A nuclear rotor with a frozen quasiparticle at spin 17/2: bounds from sums of squares

A rigid core with rotational constants a_k = 12, 3, 4 carries a fixed angular momentum j = (0, 0, 13/2). Its energy is Σ a_k (S_k − j_k)², less the constant 169. On the 18 states of S = 17/2, with [S_x, S_y] = iS_z,
H = 12 S_x² + 3 S_y² + 4 S_z² − 52 S_z.
Bound the lowest eigenvalue E.

Bounds are rounded outwards (lower ones down, upper ones up). Gaps and percentages come from the printed numbers, unless stated otherwise.

A coherent state along the unit vector n has ⟨S_x²⟩ = 68 n_x² + 4.25, so ⟨H⟩ = 816 n_x² + 204 n_y² + 272 n_z² − 442 n_z + 80.75. At n = (0, 0, 1), E ≤ −89.2. At the unrounded minimum the curvatures of ⟨H⟩/S are 36.00 and 180.0, so harmonic fluctuations would lower its −89.25 by (√180.0 − √36.00)²/4, to −103.00 (uncertified). With m the projection on the unrounded best n, the states m = 15/2 and 13/2 lie 108 and 209 above m = 17/2, and |⟨17/2|H|13/2⟩| ≈ 52.5. Mixing m ≥ 13/2 gives E ≤ −101.68, m ≥ 9/2 gives E ≤ −103.60 and m ≥ 1/2 gives E ≤ −103.89.

Berezin–Lieb. H is an integral over coherent-state projectors, which resolve the identity, of a function found by S_x → 9.5 n_x and S_x² → 9.5·10 n_x² − 4.75. So E is at least that function's minimum on the sphere. The function is 1140 n_x² + 285 n_y² + 380 n_z² − 494 n_z − 90.25. Adding −133 (n² − 1) and completing squares, E ≥ −90.25 + 133 − 247²/247 ≥ −204.3.

Real squares. Adding −1.1 times the Casimir S_x² + S_y² + S_z² = 80.75 gives H − 88.825 = 10.9 S_x² + 1.9 S_y² + 2.9 S_z² − 52 S_z. Completing each square, E ≥ 88.825 − 26²/2.9 ≥ −144.3. Equality would need the sharp values S_x = 0, S_y = 0 and S_z ≈ 8.97, against ΔS_x ΔS_y ≥ |⟨S_z⟩|/2 ≈ 4.485.

Complex squares are positive too, and bring in the commutators:
A = 10.87 S_x + 4.5 iS_y, A†A = 118.1569 S_x² + 20.25 S_y² − 48.915 S_z,
B = 2.87 S_z − 23.75, B†B = 8.2369 S_z² − 136.325 S_z + 564.0625.
With −1.13 times the Casimir,
H − 91.2475 = 10.87 S_x² + 1.87 S_y² + 2.87 S_z² − 52 S_z = A†A/10.87 + B†B/2.87 + r S_y² − 23.75²/2.87,
where r = 1.87 − 4.5²/10.87 ≈ 0.0071 > 0. So E ≥ 91.2475 − 23.75²/2.87 ≥ −105.29.

Diagonalization gives E ≤ −103.8973, which is about 14.6 below the best coherent state's −89.25. Gaps are shares of that 14.6. The ground state's unrounded moments give ⟨A†A/10.87⟩ ≈ 0.18, ⟨B†B/2.87⟩ ≈ 1.1 and ⟨r S_y²⟩ ≈ 0.065. The harmonic estimate is too high by 6.1%. The best sums of squares of polynomials of degree d in the spin give these bounds, beside the (uncertified) moments of their dual solutions. Each row has its own certificate, which isn't printed, so d = 1 can beat the rounded squares above.
d | operators | E ≥ | gap | ⟨S_x²⟩ | ⟨S_y²⟩ | ⟨S_z²⟩ | ⟨S_z⟩ | time
1 | 4 | −105.2162 | 9.0% | 1.72 | 10.04 | 69.00 | 8.31 | 20 ms
2 | 9 | −103.8976 | 0.0021% | 1.89 | 9.18 | 69.68 | 8.32 | 70 ms
exact | – | −103.8974 | – | 1.89 | 9.18 | 69.68 | 8.32 | –

For other spins, with the linear terms multiplied by S/8.5, the energy, that scale and each method's gap are below. The row S = 17/2 uses the figures above, and the others unrounded ones.
S | E ≤ | scale | Berezin–Lieb | real squares | d = 1 | d = 2
2 | 3.5 | 3.10 | 861% | 304% | 39% | ≤0.01%
4 | −10.5 | 6.63 | 744% | 286% | 19% | 0.013%
17/2 | −103.8 | 14.6 | 688% | 277% | 9.0% | 0.0021%
17 | −514.3 | 29.8 | 659% | 272% | 4.5% | ≤0.01%
34 | −2253.1 | 60.2 | 647% | 269% | 2.2% | ≤0.01%